Density-matrix bounds for SiCSi⁻ as Si1–C–Si2 bends, (5e, 6o)

The model geometry is linear, with these bond lengths in Å: each Si–C 1.72. From there the angle Si1–C–Si2 is set to θ = 90°, 105°, 120°, 135°, 150°, 165° and 180°. At each point H is the Coulomb Hamiltonian of 5 electrons in the 6 natural orbitals of a ²A₂ CASSCF/def2-SVP solution, with 15 inner orbitals (7 a₁, 1 a₂, 1 b₁, 6 b₂) kept full. This finite model is defined by its integrals in double precision, and its lower bounds say nothing about the continuum.

Orbitals at 165° (C2v labels; main atomic weights):
1 (a₁): in-plane π(Si–C); C 2p 54%, Si 3p 44%
2 (b₁): π(Si–C); C 2p 50%, Si 3p 49%
3 (a₂): nonbonding π; Si 3p 99%
4 (b₁): π*(Si–C); Si 3p 50%, C 2p 49%
5 (b₂): nonbonding; Si 3p 95%
6 (a₁): in-plane π*(Si–C); Si 3p 52%, C 2p 44%

E(θ) is H's lowest doublet eigenvalue, in millihartree (mEh) from −615.397 hartree. The correlation energy will mean its depth below Φ, the high-spin determinant of these orbitals with most weight in that state. How do the lower bounds hold up along this path, and what do they prove about its shape?

Energy bounds are rounded outwards (lower ones down, upper ones up). The gaps and percentages that follow come from the printed numbers.

⟨H⟩ is linear in the one- and two-electron density matrices (the moments), so its minimum under conditions that every state obeys is a lower bound, here certified in interval arithmetic. The minimizing moments are called the optimum. With annihilators a, occupations n = a†a and their total N, ⟨B†B⟩ ≥ 0 for any linear combination B of monomials aa (D), a†a† (Q) or a†a (G). For aaa (T1) or a†aa (T2), the three-electron terms cancel in ⟨B†B + BB†⟩ ≥ 0. With S_z = S = 1/2, the sum rules are ⟨X(N↑ − 3)⟩ = ⟨X(N↓ − 2)⟩ = ⟨XS₊⟩ = 0 for X = 1 or a†a.

Full CI gives the trial state Ψ (²A₂), which is numerically exact, so the gaps below are the lower bounds' own slack.
θ | natural occupations | weight of Φ | correlation energy | E ≤
90° | 1.90 1.89 1.00 0.10 0.10 0.01 | 0.89 | 73.4 | −24.364
105° | 1.91 1.90 1.00 0.10 0.08 0.01 | 0.89 | 71.4 | −49.175
120° | 1.91 1.91 1.00 0.10 0.07 0.02 | 0.89 | 70.3 | −59.743
135° | 1.91 1.91 1.00 0.09 0.06 0.03 | 0.89 | 70.1 | −65.260
150° | 1.91 1.91 1.00 0.09 0.05 0.04 | 0.89 | 70.5 | −68.702
165° | 1.91 1.91 1.00 0.09 0.05 0.04 | 0.89 | 71.0 | −70.783
180° | 1.91 1.91 1.00 0.09 0.05 0.04 | 0.89 | 71.2 | −71.499

Lower bounds, with each gap as a share of the correlation energy:
θ | DQ | DQG | DQG+T1 | DQG+T1+T2
90° | −206.8 (249%) | −31.06 (9.1%) | −27.34 (4.1%) | −25.006 (0.87%)
105° | −231.6 (255%) | −56.16 (9.8%) | −52.21 (4.3%) | −49.853 (0.95%)
120° | −243.9 (262%) | −67.25 (11%) | −63.07 (4.7%) | −60.491 (1.1%)
135° | −253.0 (268%) | −73.31 (11%) | −69.02 (5.4%) | −66.096 (1.2%)
150° | −261.1 (273%) | −77.30 (12%) | −72.85 (5.9%) | −69.625 (1.3%)
165° | −266.5 (276%) | −79.86 (13%) | −75.22 (6.2%) | −71.772 (1.4%)
180° | −268.5 (277%) | −80.76 (13%) | −76.05 (6.4%) | −72.512 (1.4%)
mean seconds | 0.04 | 0.08 | 0.1 | 0.8

Next is the DQG optimum, uncertified. An eigenvalue is the least value of a condition's mean square over B with coefficients of norm 1 (– if above −10⁻⁵).
θ | DQG gap | largest difference from Ψ's occupations | T1 eigenvalue | T2 eigenvalue | gap closed by T1
90° | 6.696 | 0.025 | −0.011 | −0.020 | 56%
105° | 6.985 | 0.019 | −0.011 | −0.020 | 57%
120° | 7.507 | 0.024 | −0.013 | −0.024 | 56%
135° | 8.05 | 0.029 | −0.014 | −0.024 | 53%
150° | 8.598 | 0.044 | −0.016 | −0.026 | 52%
165° | 9.077 | 0.058 | −0.018 | −0.029 | 51%
180° | 9.261 | 0.062 | −0.019 | −0.030 | 51%

At 90°, Ψ has the leading weights |221000⟩ 0.886, |201020⟩ 0.032, |121100⟩ 0.029 (digits are occupations of that point's natural orbitals, in order). The DQG optimum violates T1, for example on orbitals 2 [in-plane π(Si–C)], 4 [π*(Si–C)] and 5 [in-plane π*(Si–C)]. Take B₁ = a₅↓a₄↑a₂↓ and B₂ = a₅↓a₄↓a₂↑ (braces are anticommutators).
rounded mean of | Ψ | DQG
{B₁†, B₁} = n₂↓n₄↑n₅↓ + (1−n₂↓)(1−n₄↑)(1−n₅↓) = 1 − n₂↓ − n₄↑ − n₅↓ + n₂↓n₄↑ + n₂↓n₅↓ + n₄↑n₅↓ | 0.007 | 0.002
{B₂†, B₂} = n₂↑n₄↓n₅↓ + (1−n₂↑)(1−n₄↓)(1−n₅↓) | 0.007 | 0.001
{B₁†, B₂} = [n₅↓ + (1−n₅↓)]a†₂↓a†₄↑a₄↓a₂↑ = a†₂↓a†₄↑a₄↓a₂↑ | 0.004 | 0.007
In the last column the cross term's size exceeds the Cauchy–Schwarz limit √(0.002×0.001) = 0.001. For B = B₁ − B₂, ⟨B†B + BB†⟩ = 0.002 + 0.001 − 2×0.007 = −0.011, against 0.006 in Ψ. Alone, this 2×2 block, the better of two tried, gives E ≥ −30.89, closing 2.5% of the gap.

At 165°, Ψ has the leading weights |221000⟩ 0.892, |211100⟩ 0.029, |111101⟩ 0.017. The DQG optimum violates T1, for example on orbitals 2 [π(Si–C)], 3 [nonbonding π] and 4 [π*(Si–C)]. For B = a₄↑a₃↑a₂↑, {B†, B} = n₂↑n₃↑n₄↑ + (1−n₂↑)(1−n₃↑)(1−n₄↑) = 1 − n₂↑ − n₃↑ − n₄↑ + n₂↑n₃↑ + n₂↑n₄↑ + n₃↑n₄↑ has the mean 0.001 in Ψ, but −0.012 in that optimum. Alone, this inequality gives E ≥ −79.46, closing 4.4% of the gap.

That optimum also violates T2, for example on orbitals 1 [in-plane π(Si–C)], 3 [nonbonding π], 4 [π*(Si–C)] and 5 [nonbonding]. Take B₁ = a†₁↓a₅↑a₄↑ and B₂ = a†₅↓a₅↑a₃↑.
rounded mean of | Ψ | DQG
{B₁†, B₁} = (1−n₁↓)n₄↑n₅↑ + n₁↓(1−n₄↑)(1−n₅↑) = n₁↓ − n₁↓n₄↑ − n₁↓n₅↑ + n₄↑n₅↑ | 0.903 | 0.903
{B₂†, B₂} = n₃↑n₅↑(1−n₅↓) + (1−n₃↑)(1−n₅↑)n₅↓ | 0.011 | −0.002
{B₁†, B₂} = [n₅↑ + (1−n₅↑)]a†₄↑a†₅↓a₃↑a₁↓ = a†₄↑a†₅↓a₃↑a₁↓ | 0.069 | 0.076
The last column's −0.002 for B₂ is already impossible, and the cross term makes it worse. For B = B₁ − 7B₂, ⟨B†B + BB†⟩ = 0.903 − 49×0.002 − 14×0.076 = −0.259, against 0.476 in Ψ. Alone, this 2×2 block gives E ≥ −79.81, closing 0.6% of the gap.

At 180°, where the DQG gap is largest in mEh, Ψ has the leading weights |221000⟩ 0.891, |211100⟩ 0.028, |111101⟩ 0.017. The DQG optimum violates T1, for example on orbitals 2 [π(Si–C)], 3 [nonbonding π] and 4 [π*(Si–C)]. For B = a₄↑a₃↑a₂↑, {B†, B} = n₂↑n₃↑n₄↑ + (1−n₂↑)(1−n₃↑)(1−n₄↑) = 1 − n₂↑ − n₃↑ − n₄↑ + n₂↑n₃↑ + n₂↑n₄↑ + n₃↑n₄↑ has the mean 0.001 in Ψ, but −0.013 in that optimum. Alone, this inequality gives E ≥ −80.32, closing 4.8% of the gap.

That optimum also violates T2, for example on orbitals 1, 2 [π(Si–C)] and 3, 5 [nonbonding π]. Take B₁ = a†₂↓a₃↑a₁↑ and B₂ = a†₁↓a₅↑a₁↑.
rounded mean of | Ψ | DQG
{B₁†, B₁} = n₁↑(1−n₂↓)n₃↑ + (1−n₁↑)n₂↓(1−n₃↑) = n₂↓ − n₁↑n₂↓ + n₁↑n₃↑ − n₂↓n₃↑ | 0.030 | 0.052
{B₂†, B₂} = n₁↑(1−n₁↓)n₅↑ + (1−n₁↑)n₁↓(1−n₅↑) | 0.009 | 0.004
{B₁†, B₂} = −[n₁↑ + (1−n₁↑)]a†₁↓a†₃↑a₅↑a₂↓ = −a†₁↓a†₃↑a₅↑a₂↓ | 0.002 | 0.028
In the last column the cross term's size exceeds the Cauchy–Schwarz limit √(0.052×0.004) = 0.014. For B = B₁ − 2B₂, ⟨B†B + BB†⟩ = 0.052 + 4×0.004 − 4×0.028 = −0.044, against 0.058 in Ψ. Alone, this 2×2 block gives E ≥ −80.73, closing 0.3% of the gap.

One point's lower bound and another's upper bound enclose E(90°) − E(180°), which the trial energies put at 47.135.
conditions | at least | at most | width over that
DQG | −31.06 − (−71.499) = 40.439 | −24.364 − (−80.76) = 56.396 | 34%
DQG+T1 | −27.34 − (−71.499) = 44.159 | −24.364 − (−76.05) = 51.686 | 16%
DQG+T1+T2 | −25.006 − (−71.499) = 46.493 | −24.364 − (−72.512) = 48.148 | 3.5%
Even the last rung cannot show that 180° is lower than 165°.